Relaxation rate of a facilitated spin chain with additive rates

In equilibrium the sites of an infinite chain independently hold 0 or 1, with probabilities 1/3 and 2/3. Site i is redrawn at a rate equal to the number of the sets {i + 2}, {i − 1, i + 3} and {i + 1, i + 3} that hold only 1's. Bound the generator's gap Δ.

All bounds are rounded outwards (lower ones down, upper ones up). The percentage width comes from the printed bounds.

Minus the generator is H = Σhᵢ, where hᵢ = g(1 − average over site i), and the rate g depends on the context, which is written with a dot for that site. A site with 111 on its right is always mobile, so that string can spread to free any site, and only constants are invariant.

On 2 free sites (in parentheses) between fixed ones, the slowest blocks of H are
0(00,01,10,11)010: [[2,−2,0,0], [−1,3,0,−2], [0,0,2,−2], [0,−1,−1,2]]/3, characteristic polynomial x(x − 1)(3x² − 6x + 2), eigenvalues 0, (3 − √3)/3, 1, (3 + √3)/3
0(00,01,10,11)011: [[2,−2,0,0], [−1,3,0,−2], [0,0,4,−4], [0,−1,−2,3]]/3, characteristic polynomial x(3x − 4)(3x² − 8x + 3), eigenvalues 0, (4 − √7)/3, 4/3, (4 + √7)/3
0(00,10)100 (and 5 more with this spectrum): [[2,−2], [−1,1]]/3, eigenvalues 0, 1
0(00,01,10,11)101 (and 3 more with this spectrum): [[4,−2,−2,0], [−1,3,0,−2], [−1,0,5,−4], [0,−1,−2,3]]/3, characteristic polynomial x(x − 1)(3x² − 12x + 11), eigenvalues 0, 1, (6 − √3)/3, (6 + √3)/3
1(00,01,10,11)011: [[4,−2,−2,0], [−1,5,0,−4], [−1,0,5,−4], [0,−2,−2,4]]/3, eigenvalues 0, 4/3, 5/3, 3
1(00,01,10,11)110: [[6,−2,−4,0], [−1,7,0,−6], [−2,0,4,−2], [0,−3,−1,4]]/3, characteristic polynomial x(x − 1)(3x² − 18x + 26), eigenvalues 0, 1, (9 − √3)/3, (9 + √3)/3

On 3 free sites, the slowest blocks of H are
0(000,001,010,011,100,101,110,111)010 (and 1 more with this spectrum): [[2,−2,0,0,0,0,0,0], [−1,5,0,−2,0,−2,0,0], [0,0,2,−2,0,0,0,0], [0,−1,−1,4,0,0,0,−2], [0,0,0,0,4,−2,−2,0], [0,−1,0,0,−1,6,0,−4], [0,0,0,0,−1,0,3,−2], [0,0,0,−1,0,−2,−1,4]]/3, characteristic polynomial x(x − 1)(x − 2)(3x² − 6x + 2)(9x³ − 45x² + 60x − 20), eigenvalues 0, (3 − √3)/3, 0.506, 1, 1.44, …
0(000,001,010,011,100,101,110,111)011 (and 1 more with this spectrum): [[2,−2,0,0,0,0,0,0], [−1,5,0,−2,0,−2,0,0], [0,0,4,−4,0,0,0,0], [0,−1,−2,5,0,0,0,−2], [0,0,0,0,4,−2,−2,0], [0,−1,0,0,−1,6,0,−4], [0,0,0,0,−1,0,5,−4], [0,0,0,−1,0,−2,−2,5]]/3, eigenvalues 0, 0.467, 0.604, 1.40, 1.53, …
0(000,010,100,110)100 (and 2 more with this spectrum): [[2,−2,0,0], [−1,3,0,−2], [0,0,2,−2], [0,−1,−1,2]]/3, characteristic polynomial x(x − 1)(3x² − 6x + 2), eigenvalues 0, (3 − √3)/3, 1, (3 + √3)/3

A short certificate, checked exactly, is M = 0.3{h₁,h₂} + 0.3{h₂,h₃} + 0.4{h₃,h₄} + 0.4{h₁,h₃} + 0.6{h₂,h₄} + {h₁,h₄} + ΣᵢΣ_P aᵢ(P) g(P) Pᵢ ≥ 0, where h = Σg(P) P, with one projector P for each context:
context | g | a₁, a₂, a₃, a₄ | g − Σa
0·010 | 1 | 0.01, 0.1, 0.31, 0.41 | 0.17
0·011 | 1 | 0.1, 0.1, 0.2, 0.43 | 0.17
0·101 | 1 | 0.35, 0.2, 0.4, −0.12 | 0.17
0·110 | 1 | 0.35, 0.6, −0.05, −0.07 | 0.17
0·111 | 2 | 0.8, 0.3, 0.4, 0.33 | 0.17
1·001 | 1 | 0.95, −0.33, −0.02, 0.23 | 0.17
1·010 | 1 | 0.05, 0.1, 0.33, 0.35 | 0.17
1·011 | 2 | 0.4, 0.3, 0.4, 0.73 | 0.17
1·101 | 2 | 1, 0.4, 0, 0.43 | 0.17
1·110 | 1 | 0.26, 0.5, 0.03, 0.04 | 0.17
1·111 | 3 | 1.5, 0.4, 0.4, 0.53 | 0.17
The anticommutators have total weight 1 at each distance up to 3, as in H², and farther terms commute and have products ≥ 0. So the translates of M add up to at most H² − 0.17H, and Δ ≥ 0.17.

Upper bounds. A test function Σₓe^(ikx)uₓ gives Δ ≤ f/S, its Dirichlet form over its variance, per site. Below, [w] is 1 where the string w occurs and 0 elsewhere. For u = [000000] at k = 0, f sums probability × rate × |change|² over one direction of each move that contributes: 00000(1→0)01 4/6561 × 1/3 × 4; 00000(1→0)101 8/19683 × 1/3 × 1; 00000(1→0)110 8/19683 × 1/3 × 1; 00000(1→0)111 16/19683 × 2/3 × 1; 10000(1→0)01 8/6561 × 1/3 × 1. S is the Fourier sum of the covariances at all distances, and both come from unrounded values. The best few distinct bounds from each length of string, with k the best multiple of π/2 or π/3 for each u:
u | mean | covariance at distance 0, 1, … | k | S | f | Δ ≤
[0] | 1/3 | 2/9 | 0 | 2/9 | 28/81 | 14/9
[00] | 1/9 | 8/81, 2/81 | 0 | 4/27 | 16/81 | 4/3
[01] | 2/9 | 14/81, −4/81 | π | 22/81 | 116/243 | 58/33
[000] | 1/27 | 26/729, 8/729, 2/729 | 0 | 46/729 | 16/243 | 24/23
[100] | 2/27 | 50/729, −4/729, −4/729 | π/2 | 58/729 | 32/243 | 48/29
[0000] | 1/81 | 80/6561, 26/6561, 8/6561, 2/6561 | 0 | 152/6561 | 40/2187 | 15/19
[00000] | 1/243 | 242/59049, 80/59049, 26/59049, 8/59049, … | 0 | 158/19683 | 40/6561 | 60/79
[000000] | 1/729 | 0.00137, 0.000455, 80/531441, 26/531441, … | 0 | 1444/531441 | 40/19683 | 270/361
Optimizing u on 2, 3, 7, 9 sites (2, 4, 64, 256 parameters, 0.4 s) gives Δ ≤ 1.28, 0.981, 0.569, 0.526 at k = 0.

Lower bounds. Let εₘ be the least nonzero level of m consecutive terms with the worst fixed boundary. Terms more than 3 apart commute, so their products are ≥ 0, and ‖h‖ ≤ 3. Squaring the block and adding its translates, as Knabe did, then gives Δ ≥ (mεₘ − 3² × 3)/(m − 3), which no length below makes positive. More flexibly, a semidefinite program makes Σᵢⱼhᵢhⱼ/(m − |i − j|) − γΣhᵢ/m + Y⊗1 − 1⊗Y ≥ 0 on the block, where Y acts on the excited states of m − 1 terms, within each class of strings that they connect. Over all translates Y cancels and only distant products are missing, so H² ≥ γH and Δ ≥ γ.
m | largest matrix | εₘ ≥ | that boundary | unknowns in Y | γ | seconds
4 | 16 | 0.4226 | 0…010 | 322 | 0.322 | 0.2
5 | 32 | 0.4116 | 0…010 | 1408 | 0.377 | 2
6 | 64 | 0.4116 | 0…100 | 5880 | 0.394 | 42
7 | 128 | 0.4091 | 0…010 | – | not run | 0.1
8 | 256 | 0.4060 | 0…010 | – | not run | 0.5

What mattered at m = 5. Each version of that inequality is limited by a worst block state (uncertified), whose products at distance 0, 1, … add up to about the best γ, in units of its energy. With Y = 0 it has 18, 7, 6, 69, ≈0% of its energy on successive terms, whereas Y forces equal shares.
version | % of its energy in the leading contexts | products by distance | γ
Y = 0 | 0·010: 74, 1·001: 13, 0·101: 6, 1·010: 3, the rest: 4 | 1.046, −0.025, −0.165, −0.893, ≈0 | none
no products beyond distance 3 | 0·010: 36, 0·011: 22, 0·101: 13, 0·111: 13, the rest: 16 | 1.166, −0.061, −0.700, −0.064 | 0.341
full | 0·010: 48, 0·011: 17, 0·101: 13, 0·111: 9, the rest: 13 | 1.111, −0.081, −0.635, −0.033, 0.015 | 0.377

So 0.394 ≤ Δ ≤ 0.526, a width of 25% of the upper bound.